An expectation value from energy bounds for a well with exponential walls

(a) A particle on the line has H = −d²/dx² + V with V = 2e^(−2x) + 4e^x + 9e^(2x) (ħ²/2m = 1). E₀ is its lowest energy. Enclose ⟨e^(−x)⟩₀, the average in the eigenstate of energy E₀.
(b) As in (a), with V = 4e^(−2x) + 4e^x + 9e^(2x).
(c) As in (a), with V = 9e^(−2x) + 4e^x + 9e^(2x).

Bounds are rounded outwards (lower ones down, upper ones up). Gaps and percentages come from the rounded numbers as printed.

(a) Put y = e^(−x) > 0, so that y′ = −y and V = 2y² + 4/y + 9/y².

If H + λO ≥ e, then E₀ + λ⟨O⟩₀ ≥ e. With an upper bound on E₀, each sign of λ bounds ⟨O⟩₀ from one side. Here O = y. Take ψ = φ = y⁵ e^(−3y), so that ψ′/φ = 3y − 5. Averaging over the normalized φ², ⟨yⁿ⁺¹⟩/⟨yⁿ⟩ = (n + 10)/6, so ⟨1/y²⟩ = 1/2, ⟨1/y⟩ = 2/3, ⟨y⟩ = 5/3 and ⟨y²⟩ = 55/18. Then
  kinetic = ⟨9y² − 30y + 25⟩ = 55/2 − 50 + 25 = 5/2
  potential = ⟨2y² + 4/y + 9/y²⟩ = 55/9 + 8/3 + 9/2 = 239/18
and E₀ ≤ 5/2 + 239/18 = 142/9 < 15.778.

For real W(x), integrating ‖ψ′ + Wψ‖² by parts gives H = A†A + U, with A = d/dx + W and U = V + W′ − W². As A†A ≥ 0, H ≥ inf U, and a number lies under U if the difference can be written with no negative term.

With λ = 7, V becomes 2y² + 7y + 4/y + 9/y². For W = −4y/3 − 2/3 + 3/y,
  W′ = 4y/3 + 3/y and W² = 16y²/9 + 16y/9 − 68/9 − 4/y + 9/y²
  U = 2y²/9 + 59y/9 + 68/9 + 11/y
  y(U − 149/6) = 2y³/9 + 59y²/9 − 311y/18 + 11 = (2/9)y(y − 1)² + 7(y − 5/4)² + 1/16 ≥ 0
so H + 7O ≥ 149/6 > 24.833. Hence ⟨O⟩₀ ≥ (149/6 − 142/9)/7 = 163/126 > 1.293.

With λ = −3, V becomes 2y² − 3y + 4/y + 9/y². For W = −7y/5 + 31/40 + 3/y,
  W′ = 7y/5 + 3/y and W² = 49y²/25 − 217y/100 − 12479/1600 + 93/(20y) + 9/y²
  U = y²/25 + 57y/100 + 12479/1600 + 47/(20y)
  y(U − 307/30) = y³/25 + 57y²/100 − 11683y/4800 + 47/20 = (1/25)y(y − 3/2)² + (69/100)(y − 11/6)² + 29y/4800 + 37/1200 ≥ 0
so H − 3O ≥ 307/30 > 10.233. Hence ⟨O⟩₀ ≤ (307/30 − 142/9)/(−3) = 499/270 < 1.849.

So 1.293 ≤ ⟨e^(−x)⟩₀ ≤ 1.849, a gap of 102% of the observable's standard deviation (0.544). Numerically (uncertified) ⟨e^(−x)⟩₀ ≈ 1.6384. On the same scale the lower bound misses it by 63%, and the upper by 39%.

(b) Put y = e^(−x) > 0, so that y′ = −y and V = 4y² + 4/y + 9/y².

Take ψ = φ = y^(11/2) e^(−4y), so that ψ′/φ = 4y − 11/2. Averaging over the normalized φ², ⟨yⁿ⁺¹⟩/⟨yⁿ⟩ = (n + 11)/8, so ⟨1/y²⟩ = 32/45, ⟨1/y⟩ = 4/5, ⟨y⟩ = 11/8 and ⟨y²⟩ = 33/16. Then
  kinetic = ⟨16y² − 44y + 121/4⟩ = 33 − 121/2 + 121/4 = 11/4
  potential = ⟨4y² + 4/y + 9/y²⟩ = 33/4 + 16/5 + 32/5 = 357/20
and E₀ ≤ 11/4 + 357/20 = 103/5 = 20.6.

With λ = 5, V becomes 4y² + 5y + 4/y + 9/y². For W = 3/y − 2y,
  W′ = 2y + 3/y and W² = 4y² − 12 + 9/y²
  U = 7y + 12 + 7/y
  y(U − 26) = 7y² − 14y + 7 = 7(y − 1)² ≥ 0
so H + 5O ≥ 26. Hence ⟨O⟩₀ ≥ (26 − 20.6)/5 = 27/25 = 1.08.

With λ = −5, V becomes 4y² − 5y + 4/y + 9/y². For W = −2y + 9/10 + 3/y,
  W′ = 2y + 3/y and W² = 4y² − 18y/5 − 1119/100 + 27/(5y) + 9/y²
  U = 3y/5 + 1119/100 + 8/(5y)
  y(U − 657/50) = 3y²/5 − 39y/20 + 8/5 = (3/5)(y − 13/8)² + 1/64 ≥ 0
so H − 5O ≥ 657/50 = 13.14. Hence ⟨O⟩₀ ≤ (657/50 − 20.6)/(−5) = 373/250 = 1.492.

So 1.080 ≤ ⟨e^(−x)⟩₀ ≤ 1.492, a gap of 99.0% of the observable's standard deviation (0.416). Numerically (uncertified) ⟨e^(−x)⟩₀ ≈ 1.3556. On the same scale the lower bound misses it by 66%, and the upper by 33%.

(c) Put y = e^(−x) > 0, so that y′ = −y and V = 9y² + 4/y + 9/y².

Take ψ = φ = y^(13/2) e^(−6y), so that ψ′/φ = 6y − 13/2. Averaging over the normalized φ², ⟨yⁿ⁺¹⟩/⟨yⁿ⟩ = (n + 13)/12, so ⟨1/y²⟩ = 12/11, ⟨1/y⟩ = 1, ⟨y⟩ = 13/12 and ⟨y²⟩ = 91/72. Then
  kinetic = ⟨36y² − 78y + 169/4⟩ = 91/2 − 169/2 + 169/4 = 13/4
  potential = ⟨9y² + 4/y + 9/y²⟩ = 91/8 + 4 + 108/11 = 2217/88
and E₀ ≤ 13/4 + 2217/88 = 2503/88 < 28.444.

With λ = 8, V becomes 9y² + 8y + 4/y + 9/y². For W = 3/y − 3y,
  W′ = 3y + 3/y and W² = 9y² − 18 + 9/y²
  U = 11y + 18 + 7/y
  y(U − 71/2) = 11y² − 35y/2 + 7 = 11(y − 35/44)² + 7/176 ≥ 0
so H + 8O ≥ 71/2 = 35.5. Hence ⟨O⟩₀ ≥ (71/2 − 2503/88)/8 = 621/704 > 0.882.

With λ = −8, V becomes 9y² − 8y + 4/y + 9/y². For W = −3y + 49/50 + 3/y,
  W′ = 3y + 3/y and W² = 9y² − 147y/25 − 42599/2500 + 147/(25y) + 9/y²
  U = 22y/25 + 42599/2500 + 28/(25y)
  y(U − 47549/2500) = 22y²/25 − 99y/50 + 28/25 = (22/25)(y − 9/8)² + 1/160 ≥ 0
so H − 8O ≥ 47549/2500 > 19.019. Hence ⟨O⟩₀ ≤ (47549/2500 − 2503/88)/(−8) < 1.178.

So 0.882 ≤ ⟨e^(−x)⟩₀ ≤ 1.178, a gap of 97% of the observable's standard deviation (0.304). Numerically (uncertified) ⟨e^(−x)⟩₀ ≈ 1.0888. On the same scale the lower bound misses it by 68%, and the upper by 29%.